Sturmian bounds for H₈⁷⁺ as a bicapped trigonal antiprism

Nuclei 1–3 (charge 1) are at height z = 0.6, 0.9 from the z axis, at azimuths 0°, 120° and 240°; nuclei 4–6 (charge 1) are at height z = −0.6, 0.9 from the z axis, at azimuths 60°, 180° and 300°; nucleus 7 (charge 1) is at (0,0,1.8); nucleus 8 (charge 1) is at (0,0,−1.8). They are held fixed. An electron in ℝ³, at distances r₁, …, r₈ from them, has H = −½Δ − 1/r₁ − … − 1/r₈ in atomic units. We enclose its ground energy E.

Bounds are rounded outwards (lower ones down, upper ones up), and the ratios Mv/v up for E's lower bound and down for its upper one. Gaps and percentages of −E come from the printed bounds.

The point group D₃d makes the sites within {1–6} and {7,8} equivalent. The table gives the distances Rᵢⱼ, the potential of the other charges Zⱼ, and ⟨H⟩ (rounded up) in each nucleus's own 1s orbital. Distances, overlaps and matrices are shown rounded, but used unrounded.
site | to 1 | to 2 | to 3 | to 4 | to 5 | to 6 | to 7 | to 8 | Σ Zⱼ/Rᵢⱼ | 1s energy
1 | 0 | 1.56 | 1.56 | 1.5 | 2.16 | 1.5 | 1.5 | 2.56 | 4.14 | −4.21
7 | 1.5 | 1.5 | 1.5 | 2.56 | 2.56 | 2.56 | 0 | 3.6 | 3.45 | −3.67
Site 1 gives E ≤ −4.21, and merging all 8 units of charge gives E ≥ −32.

In the inner product of −½Δ + k²/2, k/rᵢ = Σₙ Pᵢₙ/n, where Pᵢₙ projects on the n² Sturmians of shell n about site i (hydrogen orbitals, all with exponent k). So H ≥ −k²/2 exactly when K = Σ ZᵢPᵢₙ/n is at most k (Birman–Schwinger). Past shell N, replacing 1/n by 1/(N+1) raises K and gives a lower bound on E, while replacing it by 0 gives an upper bound. As Σₙ Pᵢₙ = 1, either leaves a finite matrix.

For N = 1, K ≤ 4 + ½Σ ZᵢPᵢ₁, and that sum's nonzero eigenvalues are those of Mᵢⱼ = S(Rᵢⱼ)Zⱼ, with the overlap S(R) = (1+kR)e^(−kR). For a positive v, the top one lies between the least and greatest (Mv)ᵢ/vᵢ (Collatz–Wielandt). At k = 4.6, S(1.5) = 0.0080, S(1.56) = 0.0063, S(2.16) = 0.00052 and the rest are under 0.0005. With v = 1 the greatest ratio is 1.038. So K ≤ 4 + 1.038/2 ≤ 4.6, and E ≥ −10.58.
For the upper bound, K ≥ Σ ZᵢPᵢ₁. At k = 1.97, S(1.5) = 0.206, S(1.56) = 0.189, S(2.16) = 0.074, S(2.56) = 0.039 and S(3.6) = 0.0067. Here are M, with its columns summed over equivalent sites, and a v:
M | 1–6 | 7,8 | v | Mv/v
1 | 1.864 | 0.245 | 2 | 1.986
7 | 0.734 | 1.007 | 1 | 2.475
So K reaches 1.986 ≥ 1.97, and E ≤ −1.94045.

More shells, with k tuned, give these bounds in interval arithmetic. Only functions invariant under D₃d are needed, as the ground state is positive.
N | functions | tail 8/(N+1) | lower | upper | gap/(−E) | time
1 | 2 | 4 | −10.3 | −2.0 | 157% | 40 ms
2 | 7 | 8/3 | −6.17 | −3.36 | 53% | 40 ms
3 | 16 | 2 | −5.46 | −4.48 | 19% | 30 ms
4 | 31 | 8/5 | −5.35 | −5.06 | 5.5% | 30 ms
6 | 83 | 8/7 | −5.309 | −5.274 | 0.66% | 40 ms
8 | 174 | 8/9 | −5.303 | −5.289 | 0.26% | 0.1 s
12 | 514 | 8/13 | −5.2992 | −5.2952 | 0.076% | 0.6 s
16 | 1137 | 8/17 | −5.2984 | −5.2966 | 0.034% | 2.9 s
19 | 1841 | 2/5 | −5.2982 | −5.2970 | 0.023% | 7.4 s
From N = 12 to 19 the gap falls like N^−2.6. The upper bound passes site 1's −4.21 by N = 3. An uncertified Ritz calculation in 380 Gaussians gives −5.2977.

A cut only misprices the weight beyond it. Here, uncertified, are the N = 19 trial state's weights ⟨Pᵢₙ⟩ in percent, the Gaussians' ⟨1/rᵢ⟩ = −∂E/∂Zᵢ, and the same derivative of the N = 2 lower bound.
site | n=1 | 2 | 3 | 4 | 5 | 6 | n>6 | ⟨1/rᵢ⟩ | at N=2
1 | 12.4 | 29.3 | 36.1 | 18.0 | 2.4 | 0.6 | 1.2 | 0.854 | 1.26
7 | 2.4 | 10.5 | 26.3 | 32.4 | 19.1 | 6.1 | 3.2 | 0.572 | 1.05
So ⟨−½Δ⟩ ≈ −5.298 + 6×0.854 + 2×0.572 ≈ 0.97. Cutting only some sites from 12 shells to 2 drops the lower bound from −5.300 to −5.673 for {1–6} (7.0% of −E) and −5.592 for {7,8} (5.5%).

Taking one nucleus away, with the others fixed, releases its repulsion less the rise in E:
removed | N | new E | repulsion lost | net energy released
1 | 9 | [−4.5554, −4.5463] | [4.1353, 4.1354] | [3.383, 3.394]
7 | 13 | [−4.7724, −4.7699] | [3.4481, 3.4482] | [2.9198, 2.9236]
Losing nucleus 1 provably releases most among these.